Two electrons around a nucleus of mass 0.2 in two dimensions, antisymmetric: for which nuclear charges is there provably no bound state?

Electrons 1 and 2 move in a plane around a nucleus of mass 0.2, particle 3, whose charge Z > 0 need not be whole. Masses are in units of the electron's. The distances of 1 and 2 from the nucleus are a and b, and from each other u. ∇ acts on the coordinates of all three, each scaled by the square root of its mass, and the centre of mass is at rest. E is the bottom of the spectrum for states with orbital angular momentum 0 whose spatial wave function is antisymmetric in 1 and 2 and even under y → −y. In units of 1/Z bohr and Z² hartree, with λ = 1/Z,
  H = −∇²/2 + V, with V = −1/a − 1/b + λ/u.
With electron 2 in its lowest orbital and electron 1 far away, the energy is E₀ = −1/3, so E ≤ E₀. The task is to prove that E = E₀, so that nothing lies below this threshold, for as small a λ as possible, and without a basis set. For λ < 1 the far particle feels a net Coulomb attraction, which always binds it, so no proof can pass λ = 1. Variational calculations at six values of λ > 1 find no bound state (computed).

The configurations are |a − b| ≤ u ≤ a + b. The cosines of the triangle's angles at 1, 2 and 3 are c₁ = (a² + u² − b²)/(2au), c₂ = (b² + u² − a²)/(2bu) and c = (a² + b² − u²)/(2ab). If E < E₀, the lowest state is unique and has no nodes beyond those that its symmetry forces, so it is χ times a function of a, b and u that is symmetric in a and b, where χ = a² − b². As ∇²χ = 0, ∇²(χf) = χΔf, where Δf = ∇²f + 2∇χ·∇f/χ. Then
  |∇a|² = 6, |∇b|² = 6, |∇u|² = 2, ∇a·∇b = 5c, ∇a·∇u = c₁, ∇b·∇u = c₂, Δa = 6/a + 4(6a − 5bc)/(a² − b²), Δb = 6/b + 4(5ac − 6b)/(a² − b²), Δu = 6/u.

The local energy of φ = χ exp(−S₀ − S) is
  W = Hφ/φ = V + Δ(S₀ + S)/2 − |∇(S₀ + S)|²/2.
For any state ψ of this form, integration by parts gives ⟨ψ|H − W|ψ⟩ = ∫|∇ψ − ψ∇φ/φ|²/2 ≥ 0, so E ≥ inf W (Barta's inequality), and φ need not be normalizable. Here S must be finite inside the region. It may have cusps, but no kink across a surface, which would add a delta function to W. There is nothing to spare far away, so as a → ∞, φ must decay in b exactly as the orbital does, as exp(−b/3). So fix S₀ = ab/(3(a + b)), which does that for either electron, and allow only terms in S that do not disturb it. Write
  u(W − E₀) = M + λ,
where M does not depend on λ. Then E = E₀ whenever λ ≥ −inf M. M is concave in the coefficients of S, so optimizing them is a convex problem with one constraint for each configuration, and only a few constraints are active. Adding a multiple of f to S changes M at the rate u(Δf/2 − ∇(S₀ + S)·∇f). It can raise the best bound by at most its coefficient times the sum of these rates, weighted by the active constraints' Lagrange multipliers. Limits are for ε → 0⁺. Where M diverges, the constraint is that its leading coefficient is not negative, and the rates are those of that coefficient. The rates use the printed coefficients. Multipliers and optimized values are only computed. The multipliers add up to 1, apart from those where M diverges, and negligible ones are left out. “Proved” means that M ≥ the bound, with its denominators cleared, was verified rigorously for all configurations by Bernstein subdivision. Proved bounds on M are rounded down, and the final limit on Z is rounded to the safe side.

With S = 0,
  M = −u/a − u/b + u/3 + u(8a² − 9ab + 8b² − 5u²)/(3ab(a + b)) − u(6a⁴ + 5a³b + 5ab³ − 5abu² + 6b⁴)/(18(a + b)⁴).
Start with S = α ln(10 + a + b).
With α = 2.6, M ≥ −4.9 is proved, which covers λ ≥ 4.9.
At the optimum, the active constraints are:
  (1) a = 1, b = 1, u = 2 (in line on opposite sides of 3): M = −α²/72 + 9α/8 − 553/72, multiplier 0.66
  (2) a = 1/ε + 2, b = 2, u = 1/ε (particle 1 far away, in line on the same side of 3): M → 1 − 13α/6, multiplier 0.34

Each new term comes from a scan of simple ones, whose constants, like that in the starting S, are sized from a computed bound state of a related system. Every candidate in turn is added, with all the coefficients roughly optimized, and one is picked by how much it narrows the gap to λ = 1, with a penalty for a long Δf. The other candidates shown are sampled afterwards, favouring those that gain, but leaving out any that beat it or nearly tie. Pairs of the candidates shown are tried too, though some may be skipped. A pair is kept only if it looks clearly better than those tried that include the term picked and have no tiny coefficient. The search also tries dropping a term that it added earlier, or changing any constant in it. These tries are reported only when they are adopted.

Round 1. About 70 candidates are tried for a term βf, including these:
  f = ln(30 + a + b), Δf = 6/(a(30 + a + b)) + 6/(b(30 + a + b)) + 4(6a − 5bc)/((30 + a + b)(a² − b²)) + 4(5ac − 6b)/((30 + a + b)(a² − b²)) − 2(6 + 5c)/(30 + a + b)².
  f = 1/(10 + a + b), Δf = −6/(a(10 + a + b)²) − 6/(b(10 + a + b)²) − 4(6a − 5bc)/((10 + a + b)²(a² − b²)) − 4(5ac − 6b)/((10 + a + b)²(a² − b²)) + 4(6 + 5c)/(10 + a + b)³.
  f = ln(50 + a + b + u), Δf = 6/(a(50 + a + b + u)) + 6/(b(50 + a + b + u)) + 6/(u(50 + a + b + u)) + 4(6a − 5bc)/((50 + a + b + u)(a² − b²)) + 4(5ac − 6b)/((50 + a + b + u)(a² − b²)) − 2(7 + 5c + c₁ + c₂)/(50 + a + b + u)².
  f = 1/(20 + a + b + u), Δf = −6/(a(20 + a + b + u)²) − 6/(b(20 + a + b + u)²) − 6/(u(20 + a + b + u)²) − 4(6a − 5bc)/((20 + a + b + u)²(a² − b²)) − 4(5ac − 6b)/((20 + a + b + u)²(a² − b²)) + 4(7 + 5c + c₁ + c₂)/(20 + a + b + u)³.
With all the coefficients optimized again:
  f | rates at (1), (2) | weighted sum | best β | bound
  ln(30 + a + b) | 0.40, −2.2 | −0.48 | −4.0 | −3.7
  1/(10 + a + b) | −0.087, 0 | −0.057 | −40 | −3.4
  ln(50 + a + b + u) | 0.27, −0.92 | −0.13 | −9.9 | −4.0
  1/(20 + a + b + u) | −0.024, 0 | −0.016 | −160 | −3.8
Keep 1/(10 + a + b), so that S = α ln(10 + a + b) + β/(10 + a + b).
With β = −40 and α = 1.9, M ≥ −3.5 is proved, which covers λ ≥ 3.5.
At the optimum, the active constraints are:
  (1) a = 3.4, b = 3.4, u = 6.8 (in line on opposite sides of 3): multiplier 0.36
  (2) a = 1/ε + 2, b = 2, u = 1/ε + 4 (particle 1 far away, in line on opposite sides of 3): M → 7α/6 − 17/3, multiplier 0.34
  (3) a = 48, b = 2, u = 46 (in line on the same side of 3): multiplier 0.3

Round 2. About 60 candidates are tried for a term γf, including these:
  f = a²b²/(30 + a + b)³.
  f = ab/(10 + a + b)².
  f = ab(a² + b² − u²)/(a + b)³, Δf = 6(3a⁶ − 4a⁵b + a⁴b² − 3a⁴u² + 12a³b³ − a³bu² + a²b⁴ + 12a²b²u² − 4ab⁵ − ab³u² + 5abu⁴ + 3b⁶ − 3b⁴u²)/(ab(a + b)⁵).
  f = u/(30 + a + b)², Δf = 6/(u(30 + a + b)²) − 4(c₁ + c₂)/(30 + a + b)³ − 12u/(a(30 + a + b)³) − 12u/(b(30 + a + b)³) − 8u(6a − 5bc)/((30 + a + b)³(a² − b²)) − 8u(5ac − 6b)/((30 + a + b)³(a² − b²)) + 12u(6 + 5c)/(30 + a + b)⁴.
  f = 1/(50 + a + b + u), Δf = −6/(a(50 + a + b + u)²) − 6/(b(50 + a + b + u)²) − 6/(u(50 + a + b + u)²) − 4(6a − 5bc)/((50 + a + b + u)²(a² − b²)) − 4(5ac − 6b)/((50 + a + b + u)²(a² − b²)) + 4(7 + 5c + c₁ + c₂)/(50 + a + b + u)³.
  f = (a − b)²/(10 + u)².
  f = ab/(100 + a + b)³.
With all the coefficients optimized again:
  f | rates at (1), (2), (3) | weighted sum | best γ | bound
  a²b²/(30 + a + b)³ | −0.036, 4, 0.58 | 1.5 | 0.22 | −3.26
  ab/(10 + a + b)² | −0.33, −0.5, −0.48 | −0.43 | −1.2 | −3.02
  ab(a² + b² − u²)/(a + b)³ | 21, −2, −1.2 | 6.5 | 0.017 | −3.36
  u/(30 + a + b)² | −0.0041, 0, 0.025 | 0.0060 | 13 | −3.34
  1/(50 + a + b + u) | −0.0017, 0, 0.0046 | 0.00077 | 370 | −3.34
  (a − b)²/(10 + u)² | 1.6, 5, −1.9 | 1.7 | 0.30 | −3.10
  ab/(100 + a + b)³ | −0.000067, 0, −0.00046 | −0.00016 | −1200 | −3.34
Keep ab/(10 + a + b)², so that S = α ln(10 + a + b) + β/(10 + a + b) + γab/(10 + a + b)².
With γ = −1.2, β = −40 and α = 2, M ≥ −3.1 is proved, which covers λ ≥ 3.1.
At the optimum, the active constraints are:
  (1) a = 1/ε + 1.3, b = 1.3, u = 1/ε + 2.1 (particle 1 far away, 128° apart as seen from 3): M → 4α/3 + 4γ/13 − 1037/195, multiplier 0.41
  (2) a = 59, b = 1.7, u = 57.3 (in line on the same side of 3): multiplier 0.25
  (3) a = 3.4, b = 3.4, u = 6.8 (in line on opposite sides of 3): multiplier 0.21
  (4) a = 1/ε + 1.3, b = 1.3, u = 1/ε (particle 1 far away, in line on the same side of 3): M → −53α/39 + 4γ/13 + 1/15, multiplier 0.13

Round 3. About 60 candidates are tried for a term δf, including these:
  f = ln(2000 + (a − b)²).
  f = (a − b)²/(10 + u)².
  f = abu/(100 + a + b)³.
  f = a³b³/(a + b)⁵, Δf = 2ab(27a⁴ − a³b − 36a²b² − ab³ − 50abu² + 27b⁴)/(a + b)⁷.
  f = a²b²/(10 + a + b)³.
  f = ab(a² + b² − u²)/(10 + a + b)⁴.
With all the coefficients optimized again:
  f | rates at (1), (2), (3), (4) | weighted sum | best δ | bound
  ln(2000 + (a − b)²) | 1.4, −1.7, 0.22, −3.9 | −0.31 | −1.6 | −3.00
  (a − b)²/(10 + u)² | 1.8, −2.4, 1.6, −4.6 | −0.12 | −2.4 | −3.00
  abu/(100 + a + b)³ | 0.31, −0.018, −0.00043, 0.31 | 0.16 | 0.26 | −3.00
  a³b³/(a + b)⁵ | 0, 0.33, −2.9, 0 | −0.53 | −0.082 | −3.00
  a²b²/(10 + a + b)³ | 6.8, 2.3, −0.42, 6.8 | 4.2 | 0.32 | −2.68
  ab(a² + b² − u²)/(10 + a + b)⁴ | 0, 0.014, 0.075, 0 | 0.019 | 2.2 | −3.00
Keep a²b²/(10 + a + b)³, so that S = α ln(10 + a + b) + β/(10 + a + b) + γab/(10 + a + b)² + δa²b²/(10 + a + b)³.
With δ = 0.3, γ = −2, β = −45 and α = 2, M ≥ −2.71 is proved, which covers λ ≥ 2.71.
At the optimum, the active constraints are:
  (1) a = 3.4, b = 3.4, u = 6.8 (in line on opposite sides of 3): multiplier 0.61
  (2) a = 29, b = 2, u = 27 (in line on the same side of 3): multiplier 0.39
  (3) a = 1/ε + ε, b = ε, u = 1/ε (particle 2 at 3, particle 1 far away, in line on the same side of 3): εM → 3α + 3γ, multiplier 0.12

Round 4. Try other constants in the term ab/(10 + a + b)², written as ab/(k + a + b)²:
  k = 2: −1.60
  k = 5: −2.06
  k = 30: −3.15
  k = 50: −3.21
Keep k = 2, so that S = α ln(10 + a + b) + β/(10 + a + b) + γab/(2 + a + b)² + δa²b²/(10 + a + b)³.
With δ = 0.33, γ = −2, β = −29 and α = 2, M ≥ −1.63 is proved, which covers λ ≥ 1.63.
At the optimum, the active constraints are:
  (1) a = 44.9, b = 1.4, u = 43.5 (in line on the same side of 3): multiplier 0.57
  (2) a = 19, b = 2, u = 21 (in line on opposite sides of 3): multiplier 0.41
  (3) a = 0.5ε, b = 0.5ε, u = ε (both at 3, in line on opposite sides of 3): M → 7α/5 − 7β/50 − 25/3, multiplier 0.02
  (4) a = 1/ε² + 1/ε, b = 1/ε, u = 1/ε² (both far away, in line on the same side of 3): εM → 4/3 − 4δ, multiplier 0.43
  (5) a = 1/ε + ε, b = ε, u = 1/ε (particle 2 at 3, particle 1 far away, in line on the same side of 3): εM → 3α + 3γ, multiplier 0.11

Round 5. About 60 candidates are tried for a term ηf, including these:
  f = ab(a² + b² − u²)/(a + b)³.
  f = ln(50 + a + b + u).
  f = abu/(30 + a + b)³.
  f = ln(200 + a² + b²), Δf = 4(4800 + 13a² + 13b² + 5u²)/(200 + a² + b²)².
  f = 1/(100 + u), Δf = 4/(100 + u)³ − 6/(u(100 + u)²).
  f = ab/(10 + a + b)².
  f = (a − b)²/(10 + u)².
With all the coefficients optimized again:
  f | rates at (1), (2), (3), (4), (5) | weighted sum | best η | bound
  ab(a² + b² − u²)/(a + b)³ | 4.0, 3.6, 20, −8, 0 | 0.72 | no gain (meaning under about 1% of what is left to gain)
  ln(50 + a + b + u) | −0.37, 0.23, 0.34, 0, 1.5 | 0.055 | 4.6 | −1.48
  abu/(30 + a + b)³ | −0.028, −0.050, 0, 0, 3 | 0.29 | 0.48 | −1.56
  ln(200 + a² + b²) | −2.8, 2.7, 0, 0, 0 | −0.49 | −0.95 | −1.35
  1/(100 + u) | −0.00072, 0.00043, −0.0003, 0, 0 | −0.00024 | −490 | −1.53
  ab/(10 + a + b)² | −0.064, −0.34, 0, 0, 3 | 0.15 | 1.2 | −1.52
  (a − b)²/(10 + u)² | −2.7, 2.4, 0, 0, −6 | −1.2 | −0.34 | −1.42
Keep ln(200 + a² + b²), so that S = α ln(10 + a + b) + β/(10 + a + b) + γab/(2 + a + b)² + δa²b²/(10 + a + b)³ + η ln(200 + a² + b²).
With η = −0.95, δ = 0.333, γ = −4, β = −32 and α = 4.02, M ≥ −1.36 is proved, which covers λ ≥ 1.36.
At the optimum, the active constraints are:
  (1) a = 40.3, b = 1.8, u = 41.8 (146° apart as seen from 3): multiplier 0.48
  (2) a = 44.9, b = 1.4, u = 43.5 (in line on the same side of 3): multiplier 0.35
  (3) a = 17, b = 2.1, u = 14.9 (in line on the same side of 3): multiplier 0.17
  (4) a = 1/ε² + 1/ε, b = 1/ε, u = 1/ε² (both far away, in line on the same side of 3): εM → 4/3 − 4δ, multiplier 0.45
  (5) a = 6 + ε, b = ε, u = 6 (particle 2 at 3, in line on the same side of 3): εM → 9α/8 − 9β/128 + 27γ/16, multiplier 0.15
  (6) a = 1/ε + ε, b = ε, u = 1/ε (particle 2 at 3, particle 1 far away, in line on the same side of 3): εM → 3α + 3γ, multiplier 0.038

Round 6. About 60 candidates are tried for a term ζf, including these:
  f = ab/(30 + a + b)³.
  f = ab/(10 + a + b)³.
  f = a²b²/(30 + a + b)³.
  f = ln(10 + u), Δf = 6/(u(10 + u)) − 2/(10 + u)².
One more from the sample is left out, because its weighted sum of rates is unreliable.
With all the coefficients optimized again:
  f | rates at (1), (2), (3), (4), (5), (6) | weighted sum | best ζ | bound
  ab/(30 + a + b)³ | −0.0023, −0.00057, −0.0019, 0, 0.0023, 0 | −0.0013 | −21 | −1.33
  ab/(10 + a + b)³ | −0.0068, −0.0026, −0.010, 0, 0.026, 0 | −0.0020 | −13 | −1.34
  a²b²/(30 + a + b)³ | 0.71, 1.1, 0.099, −4, 0, 0 | −1.1 | −0.11 | −1.28
  ln(10 + u) | −0.22, 0.27, 0.21, 0, 0, 0 | 0.025 | no gain
Keep a²b²/(30 + a + b)³, so that S = α ln(10 + a + b) + β/(10 + a + b) + γab/(2 + a + b)² + δa²b²/(10 + a + b)³ + η ln(200 + a² + b²) + ζa²b²/(30 + a + b)³.
With ζ = −0.1, η = −0.8, δ = 0.43, γ = −3.74, β = −30 and α = 3.74, M ≥ −1.29 is proved, which covers λ ≥ 1.29.
At the optimum, the active constraints are:
  (1) a = 32.4, b = 2.6, u = 33.3 (108° apart as seen from 3): multiplier 0.6
  (2) a = 100.5, b = 2.7, u = 97.8 (in line on the same side of 3): multiplier 0.23
  (3) a = 32, b = 2.7, u = 33.6 (124° apart as seen from 3): multiplier 0.14
  (4) a = 24.8, b = 2.1, u = 22.7 (in line on the same side of 3): multiplier 0.03
  (5) a = 1/ε + ε, b = ε, u = 1/ε (particle 2 at 3, particle 1 far away, in line on the same side of 3): εM → 3α + 3γ, multiplier 0.18
  (6) a = 6 + ε, b = ε, u = 6 (particle 2 at 3, in line on the same side of 3): εM → 9α/8 − 9β/128 + 27γ/16, multiplier 0.15
  (7) a = 1/ε² + 1/ε, b = 1/ε, u = 1/ε² (both far away, in line on the same side of 3): εM → −4δ − 4ζ + 4/3, multiplier 0.029

Round 7. About 35 candidates are tried for a term κf, including these:
  f = ln(100 + u), Δf = 6/(u(100 + u)) − 2/(100 + u)².
  f = ln(2000 + a² + b²), Δf = 4(48000 + 13a² + 13b² + 5u²)/(2000 + a² + b²)².
  f = 1/(10 + u), Δf = 4/(10 + u)³ − 6/(u(10 + u)²).
  f = ab/(30 + a + b)².
With all the coefficients optimized again:
  f | best κ | bound
  ln(100 + u) | 2.1 | −1.266
  ln(2000 + a² + b²) | −0.20 | −1.260
  1/(10 + u) | 11 | −1.276
  ab/(30 + a + b)² | 0.60 | −1.209
Keep ab/(30 + a + b)², so that S = α ln(10 + a + b) + β/(10 + a + b) + γab/(2 + a + b)² + δa²b²/(10 + a + b)³ + η ln(200 + a² + b²) + ζa²b²/(30 + a + b)³ + κab/(30 + a + b)².
With κ = 0.6, ζ = −0.2, η = −0.4, δ = 0.53, γ = −3.26, β = −34 and α = 2.778, M ≥ −1.22 is proved, which covers λ ≥ 1.22.

In all, S = 2.778 ln(10 + a + b) − 34/(10 + a + b) − 3.26ab/(2 + a + b)² + 0.53a²b²/(10 + a + b)³ − 0.4 ln(200 + a² + b²) − 0.2a²b²/(30 + a + b)³ + 0.6ab/(30 + a + b)²
proves that no such state lies below the threshold if Z ≤ 0.819.